A parabolic quantum dot with Dresselhaus coupling in a magnetic field

An electron in the continuum plane has H = ½π² + 18r² + (1/3)(σ_xπ_x − σ_yπ_y) − 0.25σ_z, with π = p + 1.75(−y, x) for a field B = 3.5, Pauli matrices σ and ħ = m = e = 1. Enclose E, the lowest level with J = L_z − σ_z/2 = 3/2.

Bounds, including intermediate ones, are rounded outwards (lower ones down, upper ones up). Relative gaps and percentages come from the printed numbers.

The Fock–Darwin frequencies are Ω = √(36 + 3.0625) = 6.25 and Ω ± B/2 = 8 and 4.5. With n₊ and n₋ circular quanta, L_z = n₊ − n₋ and the energy is 6.25 + 8n₊ + 4.5n₋ − 0.25σ_z. The coupling raises n₊ while turning ↓ to ↑, with the squared element (1/3·8)²(n₊ + 1)/6.25 = (256/225)(n₊ + 1), and raises n₋ while turning ↑ to ↓, with 0.36(n₋ + 1). The sector is a chain with energies aᵢ and bonds bᵢ from i to i + 1:
i | n₊, n₋, spin | aᵢ | bᵢ²
0 | 1, 0, ↓ | 14.5 | 512/225
1 | 2, 0, ↑ | 22 | 0.36
2 | 2, 1, ↓ | 27 | 256/75
3 | 3, 1, ↑ | 34.5 | 0.72
4 | 3, 2, ↓ | 39.5 | 1024/225
5 | 4, 2, ↑ | 47 | 1.08

Read as a gauge field, the coupling costs 1/9, and the diamagnetic inequality gives H ≥ 6 − 1/9 − 0.25 = 203/36. Completing a square on each mode instead leaves 6.25 + 0.25 − 32/225 for ↓ and 6.25 − 0.25 − 0.08 for ↑, so H ≥ 5.92.

Cutting the chain gives upper bounds. For lower bounds, Cauchy–Schwarz trades each bond b of the tail for shifts −w and −b²/w of its two sites. If the tail then stays above ε, there are at most as many levels below ε as negative pivots dᵢ = aᵢ − ε − bᵢ²/dᵢ₊₁.

Keep 3 sites, with w alternating between 0.17 and 0.029 from b₂ on. Site 3 becomes 34.5 − 0.029 − (256/75)/0.17 ≥ 14.392568, and site 4 becomes 39.5 − 0.17 − 0.72/0.029 ≥ 14.502413. Every two sites these rise by 5.8 and 0.086. At ε = 14.206930:
  d₂ = 12.79307 − 0.17 ≈ 12.62307
  d₁ = 7.79307 − 0.36/12.62307 ≈ 7.7645508
  d₀ = 0.29307 − (512/225)/7.7645508 ≈ 0.00000017
With no negative pivots, E ≥ 14.206930. The plain cut at ε = 14.206944 has
  d₂ = 12.793056
  d₁ = 7.793056 − 0.36/12.793056 ≈ 7.76491573
  d₀ = 0.293056 − (512/225)/7.76491573 ≈ −0.000000053
With one negative pivot, E ≤ 14.206944.

Keep 4 sites, with w alternating between 0.029 and 0.14 from b₃ on. Site 4 becomes 39.5 − 0.14 − 0.72/0.029 ≥ 14.532413793, and site 5 becomes 47 − 0.029 − (1024/225)/0.14 ≥ 14.463063492. Every two sites these rise by 0.086 and 4.4. At ε = 14.206930294:
  d₃ = 20.293069706 − 0.029 ≈ 20.26406971
  d₂ = 12.793069706 − (256/75)/20.26406971 ≈ 12.6246270692
  d₁ = 7.793069706 − 0.36/12.6246270692 ≈ 7.764554012188
  d₀ = 0.293069706 − (512/225)/7.764554012188 ≈ 0.00000000077
With no negative pivots, E ≥ 14.206930294. The plain cut at ε = 14.206930315 has
  d₃ = 20.293069685
  d₂ = 12.793069685 − (256/75)/20.2930697 ≈ 12.62486776
  d₁ = 7.793069685 − 0.36/12.62486776 ≈ 7.7645545348
  d₀ = 0.293069685 − (512/225)/7.7645545348 ≈ −0.00000000050
With one negative pivot, E ≤ 14.206930315.

In exact arithmetic, with gaps relative to the oscillator energy 6.25:
sites | first w | lower | upper | relative gap | seconds
1 | 0.3 | 14.19 | 14.51 | 0.051 | 0.03
2 | 0.029 | 14.2069 | 14.2080 | 1.8e-4 | 0.04
3 | 0.17 | 14.206930 | 14.206944 | 2.2e-6 | 0.04
4 | 0.029 | 14.206930294 | 14.206930315 | 3.4e-9 | 0.05

The eigenstate's weights on sites 0 to 3 are about 0.9635, 0.0364, 8.2e-5 and 6.8e-7 (uncertified). They give ⟨σ_z⟩ ≈ −0.927. Second-order perturbation theory from site 0 gives 14.5 − (512/225)/7.5 ≈ 14.1966, which is below the best lower bound by 0.17% of 6.25.

The lowest level at six values of J:
J | without the coupling | lower | upper
3/2 | 14.5 | 14.20693 | 14.20694
1/2 | 6.5 | 6.35069 | 6.35070
−1/2 | 6 | 5.92773 | 5.92774
−3/2 | 10.5 | 10.35748 | 10.35749
−5/2 | 15 | 14.78909 | 14.78910
−7/2 | 19.5 | 19.22242 | 19.22243
Of these, J = −1/2 is the lowest. Any other J has n₊ ≥ 2 or n₋ ≥ 4, so its quanta carry at least 16. Completing squares with a share 0.1 of that energy absorbs the coupling, and leaves at least 6.25 + 0.9·16 + min(0.25 − (32/225)/0.1, −0.25 − 0.08/0.1) ≥ 19.477, so J = −1/2 is the ground state.